Free energy of the face-cubic ferromagnet on the pyrochlore lattice

The infinite pyrochlore lattice has sites A, B, C and D in each cell (x,y,z). The bonds are A–B, A–B(−1,0,0), A–C, A–C(0,−1,0), A–D, A–D(0,0,−1), B–C, B–C(1,−1,0), B–D, B–D(1,0,−1), C–D, C–D(0,1,−1) and their translates, where a bare letter means cell 0. Each site has a unit vector along one of the axes X, Y, Z or their opposites x, y, z, and cᵢⱼ is the scalar product of two of them. The Boltzmann weight has a factor (4/3)^cᵢⱼ for each bond. Z sums these weights on a box of N sites with free boundaries. Bound p = lim (ln Z)/N, which is −βf per site.

Bounds are rounded outwards (lower ones down, upper ones up). Gaps and percentages come from the printed numbers.

The best product state found is uniform. Its mean log weight is zero, so its entropy gives p ≥ 1.7917 (Gibbs–Bogoliubov).

Order the sites by z, then y, then x, then letter, and write the weight as a product of one factor W per site, which depends on that site and on a few earlier ones, its shield. Summing over the last site turns its W into a number R(shield), and so on backwards, so each site multiplies Z by between min R and max R. Moving a positive factor from some sites in one W to their translates in another leaves p unchanged, and can make R more even. Each site is numbered 0, and its shield 1, 2, … is the first k of its list.
A: B(−1,0,0), C(0,−1,0), D(0,0,−1), D(0,1,−1), C(1,−1,0), D(1,0,−1)
B: A, C(1,−1,0), D(1,0,−1), D(0,1,−1), D(1,1,−1), C(2,−1,0)
C: B, A, D(0,1,−1), D(0,2,−1), D(−1,2,−1), D(1,1,−1)
D: C, B, A, D(−1,0,0), D(1,−1,0), D(0,−1,0)
Shield states are listed up to rotations and reflections of all the spins together.

With nothing moved, only the sites that interact with site 0 matter.
A: W = (4/3)^(c₀₁ + c₀₂ + c₀₃), so R(XXX) = 2.370 + 4 + 0.422 = 6.792, R(XXY) = R(XYX) = R(XYY) = 1.778 + 1.333 + 2 + 0.563 + 0.750 = 6.424, R(XYZ) = 3×1.3333 + 3×0.7500 ≈ 6.250, and otherwise R = 6.083.
B: W = (4/3)^(c₀₁ + c₀₂ + c₀₃), so R(XXX) = 2.370 + 4 + 0.422 = 6.792, R(XXY) = R(XYX) = R(XYY) = 1.778 + 1.333 + 2 + 0.563 + 0.750 = 6.424, R(XYZ) = 3×1.3333 + 3×0.7500 ≈ 6.250, and otherwise R = 6.083.
C: W = (4/3)^(c₀₁ + c₀₂ + c₀₃), so R(XXX) = 2.370 + 4 + 0.422 = 6.792, R(XXY) = R(XYX) = R(XYY) = 1.778 + 1.333 + 2 + 0.563 + 0.750 = 6.424, R(XYZ) = 3×1.3333 + 3×0.7500 ≈ 6.250, and otherwise R = 6.083.
D: W = (4/3)^(c₀₁ + c₀₂ + c₀₃), so R(XXX) = 2.370 + 4 + 0.422 = 6.792, R(XXY) = R(XYX) = R(XYY) = 1.778 + 1.333 + 2 + 0.563 + 0.750 = 6.424, R(XYZ) = 3×1.3333 + 3×0.7500 ≈ 6.250, and otherwise R = 6.083.
Hence, rounding outwards, 6.083 × 6.083 × 6.083 × 6.083 ≤ e^(4p) ≤ 6.793 × 6.793 × 6.793 × 6.793, and 1.805 ≤ p ≤ 1.916.

At k = 3, move factors from 1,2 of A to 0,2 of B; 1,3 of A to 0,3 of B; 2,3 of A to 0,3 of C; 2,3 of D to 0,1 of B; 1,2 of D to 0,1 of C and 1,3 of D to 0,2 of C.
A: W = (4/3)^(c₀₁ + c₀₂ + c₀₃) · (34/35)^(c₁₂ + c₁₃ + c₂₃), so R(XXX) = 2.17295 + 4×0.91671 + 0.38674 ≈ 6.227, R(XXY) = R(XYX) = R(XYY) = 1.7270 + 1.2952 + 2×0.9714 + 0.5464 + 0.7286 = 6.240, R(XYZ) = 3×1.3333 + 3×0.7500 ≈ 6.250, and otherwise R = 6.262.
B: W = (4/3)^(c₀₁ + c₀₂ + c₀₃) · (35/34)^(c₀₁ + c₀₂ + c₀₃), so R(XXX) = 2.5857 + 4 + 0.3867 ≈ 6.972, R(XXY) = R(XYX) = R(XYY) = 1.8839 + 1.3725 + 2 + 0.5308 + 0.7286 ≈ 6.516, R(XYZ) = 3×1.3725 + 3×0.7286 ≈ 6.303, and otherwise R = 6.101.
C: W = (4/3)^(c₀₁ + c₀₂ + c₀₃) · (35/34)^(c₀₁ + c₀₂ + c₀₃), so R(XXX) = 2.5857 + 4 + 0.3867 ≈ 6.972, R(XXY) = R(XYX) = R(XYY) = 1.8839 + 1.3725 + 2 + 0.5308 + 0.7286 ≈ 6.516, R(XYZ) = 3×1.3725 + 3×0.7286 ≈ 6.303, and otherwise R = 6.101.
D: W = (4/3)^(c₀₁ + c₀₂ + c₀₃) · (34/35)^(c₁₂ + c₁₃ + c₂₃), so R(XXX) = 2.17295 + 4×0.91671 + 0.38674 ≈ 6.227, R(XXY) = R(XYX) = R(XYY) = 1.7270 + 1.2952 + 2×0.9714 + 0.5464 + 0.7286 = 6.240, R(XYZ) = 3×1.3333 + 3×0.7500 ≈ 6.250, and otherwise R = 6.262.
Hence, rounding outwards, 6.226 × 6.101 × 6.101 × 6.226 ≤ e^(4p) ≤ 6.263 × 6.973 × 6.973 × 6.263, and 1.818 ≤ p ≤ 1.889.

Next, arbitrary moved factors are optimized for each side separately, the lower one by a local search. The upper bound is then the Markov entropy decomposition, which replaces the entropy per site by that of a site given its shield. Gaps are relative to Δ = p − 1.7918, the gain over uniformly random states, which is 0.0472 at the midpoint of the best bounds.
k | shield states | p ≥ | p ≤ | gap/Δ | time
3 | 44 | 1.820 | 1.862 | 89% | 0.1 s
4 | 192 | 1.827 | 1.852 | 53% | 0.2 s
5 | 944 | 1.827 | 1.851 | 51% | 0.7 s
6 | 4,992 | 1.8364 | 1.8416 | 11% | 4 s

The Bethe approximation, 1.8331, lies 7.0% of Δ below the best lower bound. At k = 4, the upper bound is 1.916 with nothing moved, no better with one-site factors and 1.852 with pairs, as with all factors.

The local distribution that attains the k = 6 upper bound has, uncertified, ⟨cᵢⱼ⟩ = 0.128, against 0 in the product state. With the weight (4/3)^(cᵢⱼ) changed to w^(cᵢⱼ), w = 40/33 gives p ≤ 1.8126 and w = 22/15 gives p ≤ 1.8872. As p is convex in ln w, with slope 3⟨cᵢⱼ⟩, chords to p ≥ 1.8364 prove 0.083 ≤ ⟨cᵢⱼ⟩ ≤ 0.178, averaged over bonds. For the entropy s = p − 3⟨cᵢⱼ⟩ ln(4/3) that means 1.682 ≤ s ≤ 1.770, out of ln 6 = 1.792.